Order of two Bloch levels at k = (0, 1, 0) in a base-centred orthorhombic lattice with space group Ccc2

A particle in the infinite continuum has H = −∇² + V, with

V = 1.5 C₁ − C₂ + C₃
C₁ = cos x cos y
C₂ = sin x sin y cos z
C₃ = cos x cos y sin 2z

The coordinates are the phases bᵢ·r of the conventional cell's reciprocal basis, so ∇² = ∂x² + 0.75∂y² + 1.25∂z², with energies in units of ħ²b₁²/2m. Reciprocal vectors G = (h, j, l) have integer entries with h + j even, and |G|² = h² + 0.75j² + 1.25l².

At Bloch vector k = (0, 1, 0), sector A is even under (x, y, z) → (−x, y, z + π), and odd under (x, −y, z + π). Sector B is even under (−x, y, z + π) and (−x, −y, z). Bound their lowest levels, E_A and E_B, and Δ = E_B − E_A.

Bounds are rounded outwards (lower ones down, upper ones up). Percentages, and bounds on Δ for this V, come from the printed numbers.

Term by term V ≥ −(1.5×1 + 1×1 + 1×1) = −3.5, and subdividing the cell proves V ≥ v = −2.51.

Sector A has symmetrized waves of kinetic energy 0.75, 2.25, 2.25, …, of which 14 are needed.

function | kinetic energy t | mean square
f₁ = sin y | 0.75 | 1/2
f₂ = sin x cos z | 2.25 | 1/4
f₃ = cos x sin 2y | 4 | 1/4
f₄ = cos 2x sin y | 4.75 | 1/4
f₅ = sin x cos 2y cos z | 5.25 | 1/8
f₆ = sin y sin 2z | 5.75 | 1/4
f₇ = sin 2x cos y cos z | 6 | 1/8
f₈ = sin 3y | 6.75 | 1/2
f₉ = cos x sin 2y sin 2z | 9 | 1/8
f₁₀ = cos 2x sin y sin 2z | 9.75 | 1/8
f₁₁ = cos 2x sin 3y | 10.75 | 1/4
f₁₂ = sin 3y sin 2z | 11.75 | 1/4
f₁₃ = sin 2x cos 3y cos z | 12 | 1/8
f₁₄ = cos 2x sin 3y sin 2z | 15.75 | 1/8

C₁f₁ = (1/2) f₃
C₂f₁ = (1/2) f₂ − (1/2) f₅
C₃f₁ = (1/2) f₉
Vf₁ = −0.5 f₂ + 0.75 f₃ + 0.5 f₅ + 0.5 f₉
C₁f₃ = (1/4) f₁ + (1/4) f₄ + (1/4) f₈ + (1/4) f₁₁
C₂f₃ = (1/4) f₇ − (1/4) f₁₃
C₃f₃ = (1/4) f₆ + (1/4) f₁₀ + (1/4) f₁₂ + (1/4) f₁₄
Vf₃ = 0.375 f₁ + 0.375 f₄ + 0.25 f₆ − 0.25 f₇ + 0.375 f₈ + 0.25 f₁₀ + 0.375 f₁₁ + 0.25 f₁₂ + 0.25 f₁₃ + 0.25 f₁₄

So f₁ has energy θ = 0.75, and squared couplings (after normalization) w₂ = 0.5²/2 = 0.125, w₃ = 0.75²/2 = 0.28125, w₅ = 0.5²/4 = 0.0625 and w₉ = 0.5²/4 = 0.0625. Orthogonal to f₁ and f₃, H ≥ t + v ≥ 2.25 − 2.51 = −0.26. So E = −0.39 is a lower bound if the Schur complement of H − E on f₁ and f₃ is nonnegative. Each other function lowers that by at most the product of its couplings over t + v − E, which leaves 1/2 × [[a, b], [b, c]], with
a = 1.14 − 0.125/0.13 − 0.0625/3.13 − 0.0625/6.88 ≥ 0.149
c = 2.195 − 0.0703125/2.63 − 0.03125/3.63 − 0.015625/3.88 − 0.140625/4.63 − 0.015625/7.63 − 0.0703125/8.63 − 0.03125/9.63 − 0.015625/9.88 − 0.015625/13.63 ≥ 2.109
b = 0.375
As a > 0 and ac ≥ b², E_A ≥ −0.39. From above, f₁ + u f₃ has energy (0.75 + 0.75 u + 2 u²)/(1 + 0.5 u²), and u = −0.22 gives E_A ≤ 0.67.

Sector B starts at t = 0.75, 1, 4, …, of which ten are needed.

function | t | mean square
g₁ = cos y | 0.75 | 1/2
g₂ = cos x | 1 | 1/2
g₃ = cos x cos 2y | 4 | 1/4
g₄ = cos 2x cos y | 4.75 | 1/4
g₅ = sin x sin 2y cos z | 5.25 | 1/8
g₆ = cos y sin 2z | 5.75 | 1/4
g₇ = sin 2x sin y cos z | 6 | 1/8
g₈ = cos x sin 2z | 6 | 1/4
g₉ = cos x cos 2y sin 2z | 9 | 1/8
g₁₀ = cos 2x cos y sin 2z | 9.75 | 1/8

C₁g₁ = (1/2) g₂ + (1/2) g₃
C₂g₁ = (1/2) g₅
C₃g₁ = (1/2) g₈ + (1/2) g₉
Vg₁ = 0.75 g₂ + 0.75 g₃ − 0.5 g₅ + 0.5 g₈ + 0.5 g₉
C₁g₂ = (1/2) g₁ + (1/2) g₄
C₂g₂ = (1/2) g₇
C₃g₂ = (1/2) g₆ + (1/2) g₁₀
Vg₂ = 0.75 g₁ + 0.75 g₄ + 0.5 g₆ − 0.5 g₇ + 0.5 g₁₀

Here θ = 0.75, and w₂ = 0.75² = 0.5625, w₃ = 0.75²/2 = 0.28125, w₅ = 0.5²/4 = 0.0625, w₈ = 0.5²/2 = 0.125 and w₉ = 0.5²/4 = 0.0625. Keeping g₁ and g₂, with E = −0.11 below 4 − 2.51:
a = 0.86 − 0.28125/1.6 − 0.0625/2.85 − 0.125/3.6 − 0.0625/6.6 ≥ 0.618
c = 1.11 − 0.28125/2.35 − 0.125/3.35 − 0.0625/3.6 − 0.0625/7.35 ≥ 0.927
b = 0.75
As a > 0 and ac ≥ b², E_B ≥ −0.11. From above, g₁ + u g₂ has energy (0.75 + 1.5 u + u²)/(1 + u²), and u = −0.85 gives E_B ≤ 0.12.

So far −0.78 ≤ Δ ≤ 0.51, which leaves the order open. Now let P project on a sector's n functions of least kinetic energy, listed above or not. Ritz's upper bound ignores the rest. Schur's lower bound keeps the couplings to them, but lowers V to −2.51 among them. Aronszajn's lowers W = V + 2.51 ≥ 0 to WP(PWP)⁻¹PW, and also bounds the second level, which Temple's inequality needs.

sector | n | Ritz (upper) | Schur | Aronszajn | Temple | (upper − best lower)/splitting | time
A | 1 | 0.75 | −0.40 | −0.34 | no bound | 190% | 5 ms
A | 3 | 0.68 | 0.38 | 0.41 | 0.28 | 47% | 5 ms
A | 7 | 0.580 | 0.559 | 0.560 | 0.511 | 3.5% | 6 ms
A | 16 | 0.5673 | 0.5657 | 0.5657 | 0.5584 | 0.28% | 6 ms
A | 37 | 0.566073 | 0.566051 | 0.566051 | 0.565825 | 0.0038% | 10 ms
A | 82 | 0.56605457 | 0.56605381 | 0.56605382 | 0.56604098 | 0.00013% | 22 ms
B | 1 | 0.75 | −1.75 | −1.54 | no bound | 398% | 5 ms
B | 3 | 0.08 | −0.07 | −0.05 | −0.24 | 23% | 5 ms
B | 8 | 0.026 | −0.027 | −0.021 | −0.126 | 8.2% | 6 ms
B | 18 | −0.0077 | −0.0089 | −0.0089 | −0.0156 | 0.21% | 7 ms
B | 40 | −0.008611 | −0.008678 | −0.008677 | −0.009457 | 0.011% | 11 ms
B | 91 | −0.00867177 | −0.00867278 | −0.00867277 | −0.00869110 | 0.00017% | 26 ms

Hence −0.57472734 ≤ Δ ≤ −0.57472559, and B is lower. Among all the levels at this k (uncertified), E_A is band 2 and E_B is band 1.

First-order perturbation theory gives Δ = 0, missing the splitting. Second order gives 0.75 − 0.125/1.5 − 0.28125/3.25 − 0.0625/4.5 − 0.0625/8.25 ≈ 0.5587 for A, which is provably too low, by about 1.3% of |Δ|. For B it gives 0.75 − 0.5625/0.25 − 0.28125/3.25 − 0.0625/4.5 − 0.125/5.25 − 0.0625/8.25 ≈ −1.6318, which is provably too low, by about 282% of |Δ|.

By Hellmann–Feynman, ⟨C⟩ is a level's slope in that term's amplitude. Every term has mean 0 in f₁ and g₁. The means in the converged states are uncertified, and the last column is proved.

term | mean in state A | in state B | Δ without the term
C₁ | −0.11 | −0.59 | [0.0563, 0.0564]
C₂ | 0.17 | 0.02 | [−0.654, −0.653]
C₃ | −0.02 | −0.08 | [−0.544, −0.543]

Removing C₁ reverses the order.